Bounds on the magnetization curve of the spin-1 Heisenberg antiferromagnet on an eight-coordinated hexagonal net, J = (1, 1)

Spins 1 sit on an infinite eight-coordinated hexagonal net. Its 3D cell has three sites (A1 to A3), and A2(1,0,0) is A2 shifted by (1,0,0) cells. Each cell's twelve bonds form two symmetry classes:
class 1, J₁ = 1: A1–A2, A1–A2(1,0,0), A1–A3, A1–A3(0,−1,0), A2–A3, A2–A3(−1,−1,0) (making sheets)
class 2, J₂ = 1: A1–A2(1,1,1), A1–A2(1,1,−1), A1–A3(1,0,1), A1–A3(1,0,−1), A2–A3(0,−1,1), A2–A3(0,−1,−1) (making one-dimensional strands)
H = Σ J Sᵢ·Sⱼ − h Σ Sᶻᵢ counts each bond once, with ħ = 1. Bound the ground-state energy per site e at every h ≥ 0, and the field h* at which all spins become polarized.

Decimal bounds and ranges are rounded outwards (lower ends down, upper ends up). Gaps come from the rounded bounds.

Let c₁, c₂ be the mean of ⟨S·S⟩ over each class, and m that of ⟨Sᶻ⟩. Then e = 2c₁ + 2c₂ − hm. A piece with total spin T has Tᶻ ≤ T, so any rising line under its levels, plotted against T, is an operator inequality in Tᶻ. Averaged over the piece's symmetry copies, it holds for these means in any state. S₁, S₂, … are a piece's spins as listed, and a sum of spins shares its letter with its quantum number.

The bond A1–A2 has levels −2, −1, 1 at T = 0, 1, 2, so c₁ ≥ max[−2, 2m − 2, 4m − 3].
The bond A1–A2(1,1,1) likewise gives c₂ ≥ max[−2, 2m − 2, 4m − 3].
(a) On the triangle {A1, A2, A3}, T = S₁+S₂+S₃ gives S₁·S₂ + S₁·S₃ + S₂·S₃ = (1/2)T(T+1) − 3. Its lowest level for each T is −3, −2, 0, 3 at T = 0, 1, 2, 3, and Tᶻ averages to 3m. So
  3c₁ ≥ max[−3, 3m − 3, 6m − 4, 9m − 6].
(b) On the square {A1, A3(1,0,0), A2(1,1,1), A2(1,1,−1)} (opposite corners first), K = S₁+S₂, L = S₃+S₄ and T = K+L give K·L = (1/2)T(T+1) − (1/2)L(L+1) − (1/2)K(K+1). Its lowest level for each T is −6, −5, −3, 0, 4 at T = 0, 1, 2, 3, 4, and Tᶻ averages to 4m. So
  4c₂ ≥ max[−6, 4m − 6, 8m − 7, 12m − 9, 16m − 12].
(c) On the four-arm star {A1, A3(1,0,1), A3(1,0,−1), A2(1,1,1), A2(1,1,−1)}, K = S₂+S₃+S₄+S₅ and T = S₁+K give S₁·K = (1/2)T(T+1) − (1/2)K(K+1) − 1. Its lowest level for each T is −2, −3, −4, −5, −1, 4 at T = 0, 1, 2, 3, 4, 5, and Tᶻ averages to 5m. So
  4c₂ ≥ max[−5, 20m − 17, 25m − 21].

Minimizing e under these, with c₁ ≤ 1, c₂ ≤ 1 and |m| ≤ 1, gives a broken line:
h | optimal c₁, c₂ | optimal m | e ≥
0 to 2 | −1, −5/4 | 0 | −9/2
2 to 6 | −3/4, −5/4 | 1/4 | −4 − (1/4)h
6 to 8 | −2/3, −13/12 | 1/3 | −7/2 − (1/3)h
8 to 10 | −1/3, −3/4 | 1/2 | −13/6 − (1/2)h
10 to 12 | 0, −1/4 | 2/3 | −1/2 − (2/3)h
12 to 14 | 1/4, 0 | 3/4 | 1/2 − (3/4)h
above 14 | 1, 1 | 1 | 4 − h
As e is concave in h, and its slope is at least −1, only the corners need proof, each by a positive combination of the inequalities. For example:
  h = 0: e = 2c₁ + 2c₂ ≥ −2 − 5/2 = −9/2
  h = 8: e = 2(c₁ − 2m) + 2(c₂ − 2m) ≥ −8/3 − 7/2 = −37/6
  h = 14: e = 2(c₂ − 4m) + 2(c₁ − 3m) ≥ −6 − 4 = −10

Trial states give upper bounds. In the cone state the spins have azimuth 0° at A1, 120° at A2, 240° at A3, advancing by 120°, 120° and 180° per cell along the axes, and one polar angle θ. So e ≤ −3 sin²θ + 4 cos²θ − h cos θ, which is least at cos θ = (1/14)h, up to 1.
State 1 has all spins up: c₁ = 1, c₂ = 1 and m = 1, so e ≤ 4 − h.

The pieces are added one at a time below. Gaps are relative to 3.000, the size of the trial energy at h = 0. The last column is what the inequalities allow once e is at most the trial energy, before that is rounded.
h | e ≥ from bonds | with (a) | with (b) | with (c) | e ≤ | gap | m over its saturated value
0 | −8.000 | −6.000 | −5.000 | −4.500 | −3.000 (cone) | 50% | ≤ 0.40
2 | −8.000 | −6.000 | −5.000 | −4.500 | −3.142 (cone) | 45% | ≤ 0.51
4 | −8.000 | −6.000 | −5.000 | −5.000 | −3.571 (cone) | 48% | ≤ 0.60
6 | −8.000 | −6.000 | −5.500 | −5.500 | −4.285 (cone) | 41% | ≤ 0.71
8 | −8.000 | −6.667 | −6.167 | −6.167 | −5.285 (cone) | 29% | 0.13 to 0.79
10 | −9.000 | −7.667 | −7.167 | −7.167 | −6.571 (cone) | 20% | 0.26 to 0.86
12 | −10.000 | −8.667 | −8.500 | −8.500 | −8.142 (cone) | 12% | 0.49 to 0.93

Above h = 14 the lower bound equals the polarized state's energy, so h* ≤ 14. The cone is lower than that state up to h = 14. So h* = 14 exactly.